Weighted clusters for a Kitaev-type model in a field on a three-coordinated hexagonal net, K = (−1, −1), h = 0.2

Spins 1/2 with Pauli matrices σ = (X, Y, Z) sit on an infinite three-coordinated hexagonal net. Its 3D cell has six sites (A1 to A6), and A4(0,0,1) is A4 shifted by (0,0,1) cells. Each cell's nine bonds form two symmetry classes:
class 1, K₁ = −1: x-bond A1–A6; y-bond A2–A3; z-bond A4–A5 (making dimers)
class 2, K₂ = −1: x-bonds A2–A4(0,0,1), A3–A5(0,−1,1); y-bonds A1–A4, A5–A6(1,1,0); z-bonds A1–A2, A3–A6(1,0,0) (making chains)
H = Σ K σᵞᵢσᵞⱼ − h Σ (Xᵢ + Yᵢ + Zᵢ) counts each bond once, with h = 0.2. Here γ is the bond's own axis. Bound the ground-state energy per site, e.

Bounds are rounded outwards (lower ones down, upper ones up), and the levels in the term-by-term sum down. Gaps and percentages come from the printed numbers.

Let k₁, k₂ be the means of ⟨σᵞσᵞ⟩ over each class and m that of ⟨X + Y + Z⟩ over the sites. Then e = −0.5 k₁ − k₂ − 0.2 m. A symmetry that permutes the bonds' axes permutes X, Y and Z with them, by a rotation that includes time reversal if the permutation is odd. One bond is diagonal in Bell states, with levels 1, 1, −1, −1. X + Y + Z is ±√3. Term by term, e ≥ −(3/2) × 1 − 0.3465 = −1.8465.

Any state bounds e from above. These repeat a unit along the given cell vectors, perhaps with commuting or disjoint gates on top, so that interval arithmetic can evaluate them on the infinite lattice.
optimized unit | repeated by | e ≤
six unentangled spins | (1,0,0) (0,1,0) (0,0,1) | −0.8464
six spins with 9 commuting gates exp(−iθSᶻSᶻ), one a bond, in local axes | (1,0,0) (0,1,0) (0,0,1) | −0.9893
one 10-site and one 8-site cluster | (1,0,0) (0,1,0) (0,0,3) | −0.9698
one 12-site cluster joined by three 4-site gates | (1,1,−1) (1,0,0) (0,1,1) | −1.0054

For Anderson's cluster bound, spread one cell's total couplings, −3 for k₁, −6 for k₂ and −1.2 for m, over the matching terms in a cluster, to make an operator W. Averaged over its symmetry copies, ⟨W⟩ = 6e in the ground state, so e ≥ λ/6 for its lowest eigenvalue λ. The weights can be tuned, and other terms added with weights that cancel over equivalent places, since neither changes that average. These are four of 26 clusters tried with tuned weights, each the best trade-off of bound and simplicity in its size range, except III, picked as a weaker contrast:
I, a class-1 bond with its four neighbours: A1, A6, A2, A4, A3(−1,0,0), A5(−1,−1,0)
II, A1 with its three neighbours and four further sites: A1, A6, A2, A4, A2(0,0,−1), A4(0,0,1), A3, A5
III, an octagon: A1, A2, A3, A6(1,0,0), A5(0,−1,0), A3(0,0,−1), A2(0,0,−1), A4
IV, A1 with its three neighbours and six further sites: A1, A6, A2, A4, A2(0,0,−1), A4(0,0,1), A3, A5, A3(−1,0,0), A5(−1,−1,0)

The table has certified lower bounds on e, with the number of free weights in brackets. The gap is from a row's best bound to the best trial state's energy, relative to that energy's magnitude, 1.0054.
cluster | sites | bonds by class | equal weights | tuned weights | added one- and two-site terms | added three-site terms | gap | seconds
I | 6 | 1+4 | −1.1350 | −1.1309 (1) | −1.0396 (7) | none free | 3.4% | 0.2
II | 8 | 3+4 | −1.1460 | −1.1034 (6) | −1.0296 (82) | not run | 2.4% | 7
III | 8 | 2+6 | −1.2020 | −1.1922 (2) | −1.1139 (19) | −1.1114 (31) | 11% | 2
IV | 10 | 3+6 | −1.1280 | −1.0808 (8) | not run | not run | 7.5% | 6
On II, tuned weights close 30% of the gap from −1.1460 and added one- and two-site terms 52%. The 6 sites of I beat the 8 of III by 0.0718.

Number the sites of IV from 1 to 10. Each row's terms share its weight evenly.
for | terms | equal weight | mean in a ground state of that W | tuned weight
k₁ | 1–2 | −1 | 0.434 | −1.88
k₁ | 3–7, 4–8 | −2 | 0.617 | −1.12
k₂ | 1–3, 1–4 | −2 | 0.434 | −3.76
k₂ | 2–9, 2–10 | −2 | 0.617 | −1.12
k₂ | 3–6, 4–5 | −2 | 0.617 | −1.12
m | 1 | −0.12 | 1.422 | −0.96
m | 2 | −0.12 | 1.447 | −0.03
m | 3, 4 | −0.24 | 1.447 | −0.07
m | 5, 6 | −0.24 | 1.488 | −0.05
m | 7, 8 | −0.24 | 1.488 | −0.04
m | 9, 10 | −0.24 | 1.488 | −0.05
Equal weights let k₂ be 0.434 on 1–3 but 0.617 on the equivalent 2–9. Tuning gives these two terms the weights −1.9 and −0.56, and both means become 0.521 in a mixture of the tuned W's lowest states. With these rounded weights, interval Cholesky factorization proves W ≥ −6.4848, so e ≥ −1.0808.

The best lower bound is the table's entry for II with added one- and two-site terms, whose certificate isn't printed. So −1.0296 ≤ e ≤ −1.0054, which is 0.1590 to 0.1832 below the unentangled state's −0.8464. Diagonalizing 12 sites with periods (1,0,0) (0,1,0) (0,0,2) gives an uncertified −1.0164.
uncertified mean | optimum of cluster II | best trial state | difference × coefficient in e
k₁ | 0.5215 | 0.4709 | 0.0253
k₂ | 0.5009 | 0.4753 | 0.0256
m | 1.3394 | 1.4737 | −0.0269
The last column adds up to 0.0240, which differs from cluster II's gap of 0.0242 owing to rounding.

Retuning cluster II, without added terms, at other values of h gives these bounds, beside its uncertified means:
h | e ≥ | k₁ | k₂ | m
0 | −0.8505 | 0.62 | 0.54 | 0.06
0.4 | −1.4067 | 0.52 | 0.52 | 1.56
0.6 | −1.7235 | 0.50 | 0.51 | 1.61
1 | −2.3770 | 0.47 | 0.49 | 1.65
Used as a trial state at another h, the original ground state has energy e + (−m)(h − 0.2), which can't be below that row's bound. Since e ≤ −1.0054, h = 1 gives m ≤ (−2.3770 + 1.0054)/(−0.8) ≤ 1.715 and h = 0 gives m ≥ (−0.8505 + 1.0054)/0.2 ≥ 0.774.